Particular solutions in a convex hexagon

The vertices are A(0, 0), B(1, 0), C(8, 5), D(5, 5), E(3, 4) and F(0, 1), anticlockwise. Enclose the lowest eigenvalues of the continuum −∇² with hard walls.

Bounds are rounded outwards (lower ones down, upper ones up), and the relative error ε is rounded up.

In polar coordinates about a corner, with θ = 0 on the next side and continuous across the polygon, write [ν] = J_ν(1.69r) sin νθ. If ν is a multiple of 180°/angle, this vanishes on both adjacent sides. The sum u of the terms below solves −∇²u = 1.69²u exactly, and is fitted to be small on the walls. Every fit starts from an accurate finite-element estimate of the level.

corner | angle | terms | r, θ at (3.5, 3) | value there
A | 90° | 0.19[2] | 4.610, 40.6° | −0.0312
B | 144.46° | −0.04[1.246] + 0.01[2.492] + 0.02[3.738] | 3.905, 14.7° | 0.0044
C | 35.54° | −0.13[5.065] | 4.924, 24.0° | −0.0142
D | 153.43° | 0.45[1.173] + 0.26[2.346] + 0.34[3.519] | 2.500, 26.6° | 0.2071
E | 161.57° | 1.56[1.114] + 0.39[2.228] + 0.78[3.342] | 1.118, 71.6° | 0.8555
F | 135° | 0.19[4/3] − 0.07[8/3] | 4.031, 119.7° | −0.0227

side | u at its midpoint, corner by corner | proved bound on its size along the side
AB | −0.0022 + 0.0566 − 0.0960 + 0.0460 = 0.0044 | 0.0085
BC | 0.0120 + 0.0379 − 0.0404 − 0.0026 = 0.0069 | 0.016
CD | −0.0317 + 0.0030 + 0.0283 − 0.0133 = −0.0137 | 0.016
DE | 0.0471 − 0.0098 − 0.0279 + 0.0034 = 0.0128 | 0.015
EF | 0.0120 + 0.0080 + 0.0170 − 0.0408 = −0.0038 | 0.019
FA | −0.0128 − 0.0036 + 0.0492 − 0.0395 = −0.0067 | 0.0088

On the disc of radius 0.95 about (3.5, 3), the angular mean of u is 0.999 J₀(1.69r), whose square integrates to 0.999²π×0.95²(J₀² + J₁²), with J₀ = 0.452 and J₁ = 0.570 at the rim. So ‖u‖ ≥ 1.22. Then ε = (wall maximum)√area/‖u‖ ≤ 0.019√14/1.22 ≤ 0.059, and Moler–Payne puts a level between 1.69²/(1 ± ε), in [2.69, 3.04]. It is λ₁, since finite elements prove λ₂ ≥ 3.81. Longer sums, with the wavenumber refitted, give:

terms | relative error ε | lower | upper | time
16 | 0.037 | 2.76 | 2.98 | 0.3 s
24 | 0.011 | 2.836 | 2.900 | 0.4 s
32 | 0.0014 | 2.8642 | 2.8724 | 0.6 s
40 | 0.00037 | 2.8672 | 2.8694 | 0.7 s
48 | 7.4×10⁻⁵ | 2.86809 | 2.86853 | 0.8 s

With one corner left out and all 32 terms placed at the others, ε is 0.071 without E (ν = 1.114), 0.040 without D (ν = 1.173), 0.0062 without B (ν = 1.246), 0.0050 without F (ν = 4/3), 0.0012 without A (ν = 2) and 0.0011 without C (ν = 5.065).

Higher levels are enclosed in the same way, and numbered by finite-element bounds on their neighbours.

level | the one before ≤ | the next ≥ | ε, 48 terms | enclosure
2 | 2.87 | 4.80 | 0.00019 | 3.8481 to 3.8497
3 | 3.85 | 6.01 | 0.00028 | 4.8499 to 4.8527
4 | 4.86 | 7.47 | 0.0039 | 6.072 to 6.121